Bounds on ground-state correlations in the infinite-U Hubbard model on the zigzag ladder at n = 1/4

Spin-½ electrons move on an infinite one-dimensional lattice, and the operators c are projected so that no site is doubly occupied. The bonds are of two types:
  α (first neighbours): j–(j+1), with t = −1
  β (second neighbours): j–(j+2), with t = −0.3
Each site has four bonds.

  H = −Σ_bonds t T_ij,

with T_ij = Σ_σ (c†_iσ c_jσ + h.c.) and n_i = n_i↑ + n_i↓. There are n = 1/4 electrons per site, and e is the ground-state energy per site. What can be proved about ⟨S_0·S_2⟩ and ⟨T_01⟩, with S_i the spin at i, and about other local means, in any ground state averaged over the translations and point symmetries of H?

Bounds and proved ranges are rounded outwards (lower ends down, upper ends up), and a tiny safety margin can shift even round values. Percentages and ratios come from the printed numbers.

Averaging also over spin rotations changes none of the means bounded here. The state's expectation values (moments) have the given density, and obey four more kinds of constraint. Minimizing and maximizing a mean over all symmetric moments that do so is a semidefinite program, whose dual certifies the range.

Positivity: ⟨O†O⟩ ≥ 0 for every O on one bond, and for all linear combinations of the following. Operators are taken from windows: those of radius 0 to 4, counted in bonds, around the sites 0 1 hold 2, 6, 10, 14 and 18 sites. The largest supplies c_i. That of radius 1 supplies S_i; n_i; c†_i c_j; c_i c_j; ñ_i c_j; S_i c_j; S_i S_j; S_i c_l; ñ_i c_l. Here a pair i, j is a bond; l is two bonds from i; ñ_i = n_i − 2/3. Adjoints and all spin components are included. Positivity is also imposed for all O on the sites 0 1 2 3 4. These involve 540 moments and give e ≥ −0.35687.

Energy: a ground state lies below every trial state. Uncorrelated sites, filled at random, have energy 0. A Fermi sea with one fixed spin direction on each site (a net spin of 0.12 per site) gives e ≤ −0.35476. Matrix-product states of bond dimension 16, 40 and 100 give e ≤ −0.35465, −0.35466 and −0.35476. So the moments' energy is held below −0.35476.

Stationarity: ⟨[H, O]⟩ = 0 for every number-conserving O. A search among O of low degree gave eight independent equations with no new moments.

Stability: the state is a ground state of H − μN for some chemical potential μ, so ⟨O†[H − μN, O]⟩ ≥ 0. This is imposed for linear combinations of one-site operators from the window of radius 1. Since μ is unknown, they have to conserve N. For Hermitian O it is the sum rule ⟨[O, [H, O]]⟩ ≥ 0:
  O = n_0 gives −2⟨T_01⟩ − 0.6⟨T_02⟩ ≥ 0.

The table has the proved ranges as constraints are added, and then as some are weakened again.
constraints | ⟨S_0·S_2⟩ | ⟨T_01⟩ | seconds
single bonds and energy | −0.1876 to 0.0626 | −0.501 to −0.204 | <0.1
positivity and energy | −0.0048 to 0.0186 | −0.461 to −0.384 | 5
+ stationarity | −0.0046 to 0.0183 | −0.461 to −0.384 | 5
+ stability | −0.0046 to 0.0183 | −0.461 to −0.384 | 5
no energy ceiling | −0.1251 to 0.0626 | −0.463 to 0.023 | 4
no energy ceiling and no stability | −0.1251 to 0.0626 | −0.463 to 0.463 | 4
For ⟨S_0·S_2⟩, stationarity narrows the range by 2.1%. With no ceiling it is 8.2 times as wide. For ⟨T_01⟩, stationarity leaves the range as it is. With no ceiling it is 6.3 times as wide, and there stability cuts 48% of the range.

With all constraints, the proved ranges are these, beside uncertified values.
mean | bonds apart | proved range | best trial state
⟨T_01⟩ | 1 | −0.461 to −0.384 | −0.439
⟨T_02⟩ | 1 | 0.099 to 0.352 | 0.282
⟨T_04⟩ | 2 | −0.386 to 0.052 | −0.068
⟨T_03⟩ | 2 | −0.203 to 0.208 | −0.089
⟨T_05⟩ | 3 | 0.059 to 0.396 | 0.143
⟨S_0·S_2⟩ | 1 | −0.0046 to 0.0183 | 0.0107
⟨S_0·S_1⟩ | 1 | 0.0004 to 0.0075 | 0.0036
⟨S_0·S_3⟩ | 2 | −0.018 to 0.022 | 0.015
⟨S_0·S_4⟩ | 2 | −0.033 to 0.023 | 0.015
⟨S_0·S_5⟩ | 3 | −0.068 to 0.051 | 0.014
⟨n_0 n_1⟩ | 1 | 0.004 to 0.030 | 0.014
⟨n_0 n_2⟩ | 1 | 0.022 to 0.073 | 0.043
⟨n_0 n_3⟩ | 2 | 0.032 to 0.090 | 0.061
⟨n_0 n_4⟩ | 2 | 0.005 to 0.090 | 0.061
⟨n_0 n_5⟩ | 3 | 0.000 to 0.111 | 0.057

The sign of the spin correlation is ferromagnetic for ⟨S_0·S_1⟩, and left open for ⟨S_0·S_2⟩, ⟨S_0·S_3⟩, ⟨S_0·S_4⟩ and ⟨S_0·S_5⟩. The energy itself is known to 0.59% of the 0.35476 gained over the uncorrelated sites: −0.35687 ≤ e ≤ −0.35476.